13 repelling beads joined by 22 springs

Classical beads a to m move in three dimensions. Each of the springs ab, al, am, bc, bf, bi, cd, cm, de, dl, ef, ei, em, fg, fk, gh, gl, hi, hk, ij, jk, jl has the energy r²/2, and each of the 78 pairs of beads adds 1/r, r being their distance. Springs can cross. Enclose the lowest energy E₀.

Bounds are rounded outwards (lower ones down, upper ones up), the best c down, and energies in other dimensions up. Unless stated otherwise, gaps come from the printed bounds.

For any w > 0, 1/r ≥ m(w) − wr²/2 with m = (3/2)w^(1/3), and equality at w = 1/r³. Giving each pair a weight w leaves Σ m(w) plus a quadratic form in the positions, with the matrix Ω = L − L(w), where L is the springs' graph Laplacian and L(w) that of the weights. So Ω ⪰ 0 proves E₀ ≥ Σ m(w).

Equal weights. The degrees are 3, 4, 3, 3, 4, 4, 3, 3, 4, 3, 3, 4, 3, and det(λ − L) = λ(λ − 1)(λ − 3)³(λ² − 8λ + 13)³(λ² − 10λ + 23). Its lowest nonzero root, 1, must cover the eigenvalue 13w of L(w), so w = 0.07692 (rounded down) and E₀ ≥ 49.75.

Paths. There are 22, 44, 12 pairs at graph distances D = 1, 2, 3. Try w = c/D³. By Cauchy–Schwarz a pair's r² is at most D times the sum of r² along a shortest path, so it loads each spring there by c/D², shared equally among such paths. The loads, divided by c, are
al bf bi dl ef ei gl jl: 1 + 5/4 + 2/9 = 2.4722
bc em fk hi: 1 + 4/4 + 3/9 = 2.3333
ab de fg ij: 1 + 4/4 + 1/9 = 2.1111
am cd gh jk: 1 + 3/4 + 1/9 = 1.8611
cm hk: 1 + 2/4 = 1.5
Loads up to 1 keep Ω ⪰ 0, so c ≈ 0.4045. The unrounded c gives m ≈ 1.1093, 0.5547, 0.3698 and E₀ ≥ 53.24. Testing Ω directly allows c = 0.5081, for 57.45.

Free weights. E is convex in the Gram matrix of the beads, so its minimum in 12 dimensions is easy to find, and its unrounded distances give the best w, here rounded down.
pairs | D | r | w | m | r in 3D
ab de fg ij | 1 | 1.316 | 0.438 | 1.1392 | 1.12–1.41
al dl gl jl | 1 | 1.495 | 0.299 | 1.0030 | 1.51–1.57
am cd gh jk | 1 | 1.292 | 0.463 | 1.1604 | 1.13–1.38
bc em fk hi | 1 | 1.461 | 0.32 | 1.0260 | 1.58–1.65
bf bi ef ei | 1 | 1.449 | 0.328 | 1.0345 | 1.25–1.55
cm hk | 1 | 1.108 | 0.734 | 1.3531 | 0.95
ac dm gk hj | 2 | 1.616 | 0.237 | 0.9283 | 1.56–1.87
ad gj | 2 | 1.720 | 0.196 | 0.8713 | 1.80
ae bd fj gi | 2 | 1.801 | 0.171 | 0.8326 | 1.71–1.99
af ai bg bj df di eg ej | 2 | 2.208 | 0.0928 | 0.6791 | 1.86–2.52
ag aj dg dj | 2 | 2.501 | 0.0639 | 0.5997 | 2.25–2.96
be fi | 2 | 1.345 | 0.411 | 1.1152 | 1.10
bh bk cf ci eh ek fm im | 2 | 2.514 | 0.0629 | 0.5965 | 2.49–2.78
bl el fl il | 2 | 1.775 | 0.178 | 0.8438 | 1.57–1.99
bm ce fh ik | 2 | 1.623 | 0.233 | 0.9230 | 1.34–1.54
cl hl kl lm | 2 | 2.300 | 0.0821 | 0.6519 | 2.23–2.51
ah ak cg cj dh dk gm jm | 3 | 3.164 | 0.0315 | 0.4737 | 3.16–3.50
ch ck hm km | 3 | 3.685 | 0.0199 | 0.4065 | 3.84–3.92
Ω has the diagonal 0.82, 1.282, 0.702, 0.82, 1.282, 1.282, 0.82, 0.702, 1.282, 0.82, 0.702, 1.764, 0.702, and exact elimination finds only the positive pivots 0.820, 0.896, 0.335, 0.149, 0.02, 0.470, 0.486, 0.03, 0.009, 0.01, 0.004, 0.004. So E₀ ≥ 62.86. Weights of 14 digits (0.01 s) give 62.90, and with the best of 150 descents in 3D,
62.90 ≤ E₀ ≤ 63.68.

Relative to the upper bound, the gap is 22% with equal weights, 16% with paths, 9.8% with the best c and 1.2% with free weights. The relaxed optimum spans 6 dimensions (numerically), with Σx² = 18.9, 3.39, 2.05, 2.05, 0.951, 0.951 along its principal axes. The trial has Σx² = 20.9, 4.84, 4.18. Of the gap, from unrounded values, 9.4% is the quadratic form Ω, and the tangents lose 90.6%, led by the rows of be (10.9%), af (9.4%) and bm (9.2%). The best energies found in 1D (85.21) and in 2D (66.22) obey the same bound.